Ranking 4 shapes of H₆⁵⁺

Shape I: Sites 1–6 are fixed at (0,0,0), (0,0,1), (0,1,1), (0,2,1), (1,1,1) and (2,1,1), in units of 1.6.
Shape II: Sites 1–6 are fixed at (0,0,0), (0,0,1), (1,0,0), (1,0,1), (1,1,1) and (2,1,1), in units of 1.6.
Shape III: Sites 1–6 are fixed at (0,1,1), (1,0,0), (1,1,0), (1,1,1), (1,2,1) and (2,1,1), in units of 1.6.
Shape IV: Sites 1–6 are fixed at (0,1,1), (1,0,0), (1,0,1), (1,1,1), (2,1,1) and (3,1,1), in units of 1.6.
Each site holds a proton. An electron in ℝ³ has H = −½Δ − Σ Zᵢ/rᵢ in atomic units, Zᵢ being the 6 charges and rᵢ its distances to them. How do I, II, III and IV rank by the ground energy E, and by E + U with the nuclear repulsion U?

Bounds are rounded outwards (lower ones down, upper ones up). Differences and the percentage come from the printed bounds.

First, each one's point group, its repulsion, and the upper bound from an atomic orbital exp(−Zᵢrᵢ) on the best site:
I (C₁): U = 5/1.6 + 3/√5.12 + 1/√7.68 + 2/3.2 + 3/√12.8 + 1/√15.36 is in [6.530349, 6.530350]. Site 3 feels the potential 3/1.6 + 1/2.26 + 1/3.2 ≈ 2.63, and gives E ≤ −2.91.
II (C₁): U = 6/1.6 + 5/√5.12 + 2/√7.68 + 1/√12.8 + 1/√15.36 is in [7.216060, 7.216061]. Site 4 feels the potential 3/1.6 + 2/2.26 ≈ 2.76, and gives E ≤ −3.02.
III (Cs): U = 5/1.6 + 6/√5.12 + 2/√7.68 + 1/3.2 + 1/√12.8 is in [7.090346, 7.090347]. Site 4 feels the potential 4/1.6 + 1/2.26 ≈ 2.94, and gives E ≤ −3.16.
IV (C₁): U = 5/1.6 + 3/√5.12 + 2/√7.68 + 2/3.2 + 1/√12.8 + 1/√15.36 + 1/4.8 is in [6.540510, 6.540511]. Site 4 feels the potential 3/1.6 + 1/2.26 + 1/3.2 ≈ 2.63, and gives E ≤ −2.91.

By Lieb's monotonicity theorem, E can't fall if none of the 15 distances shrinks.
E(II) ≤ E(I): sending II's sites 1–6 to I's 1, 2, 4, 3, 5, 6 stretches R₁₃ from 1.6 to 3.58, R₂₃ from 2.26 to 3.2, R₃₆ from 2.77 to 3.58 and R₄₆ from 2.26 to 3.2.
E(II) ≤ E(IV): sending II's sites 1–6 to IV's 2, 1, 3, 4, 5, 6 stretches R₁₂ from 1.6 to 2.77, R₂₅ from 2.26 to 3.2, R₂₆ from 3.58 to 4.8, R₃₆ from 2.77 to 3.58 and R₄₆ from 2.26 to 3.2.

Write E = −k²/2. Relative to −½Δ + k²/2, each k/rᵢ has the eigenvalue 1/n on the nth shell of Sturmians (hydrogen orbitals with exponent k) about its site. Raising these to 1/(N+1) past shell N can only strengthen the attraction, and dropping them only weaken it, so finite matrices enclose E (Birman–Schwinger). The table has these enclosures, and how many of the 6 pairs they order.
N | I | II | III | IV | by E | by E+U | time
2 | [−3.93, −2.05] | [−4.02, −2.31] | [−4.00, −2.27] | [−3.94, −2.08] | 0 | 0 | 60 ms
4 | [−3.27, −2.98] | [−3.49, −3.28] | [−3.50, −3.33] | [−3.29, −2.97] | 3 | 4 | 0.1 s
6 | [−3.225, −3.179] | [−3.455, −3.421] | [−3.467, −3.439] | [−3.236, −3.178] | 4 | 5 | 0.4 s
8 | [−3.217, −3.198] | [−3.449, −3.434] | [−3.461, −3.448] | [−3.227, −3.208] | 4 | 5 | 2.5 s

N = 8 leaves open I/IV, II/III in E, and I/IV in E + U. The ground state is invariant under its point group, and the same shells give a floor ρ under the second invariant level. So an invariant Gaussian trial function with variance σ² has Temple's E ≥ ⟨H⟩ − σ²/(ρ − ⟨H⟩).
I: 678 functions (17 s) give E ≤ ⟨H⟩ ≤ −3.2098599 and σ² ≤ 4.03×10⁻⁵; with ρ = −2.62, E(I) ≥ −3.2098599 − 4.03×10⁻⁵/0.5898599 ≥ −3.209929.
II: 678 functions (18 s) give E ≤ ⟨H⟩ ≤ −3.4433091 and σ² ≤ 4.47×10⁻⁵; with ρ = −2.8, E(II) ≥ −3.4433091 − 4.47×10⁻⁵/0.6433091 ≥ −3.443379.
III: 441 functions (13 s) give E ≤ ⟨H⟩ ≤ −3.4562629 and σ² ≤ 4.21×10⁻⁵; with ρ = −2.7, E(III) ≥ −3.4562629 − 4.21×10⁻⁵/0.7562629 ≥ −3.456319.
IV: 678 functions (17 s) give E ≤ ⟨H⟩ ≤ −3.2203985 and σ² ≤ 3.56×10⁻⁵; with ρ = −2.61, E(IV) ≥ −3.2203985 − 3.56×10⁻⁵/0.6103985 ≥ −3.220457.

With the best bounds above, the differences in E are II − III in [0.01288, 0.01301], IV − II in [0.22285, 0.22299] and I − IV in [0.01046, 0.01060]. So III < II < IV < I. The widest enclosure is 0.028% of the least difference between III and I, 0.2463339. Despite a smaller U, III binds the electron better than II. The differences in E + U are I − IV in [0.00030, 0.00044], III − I in [0.31353, 0.31367] and II − III in [0.13859, 0.13873]. So IV < I < III < II. IV beats I although its nuclei repel more.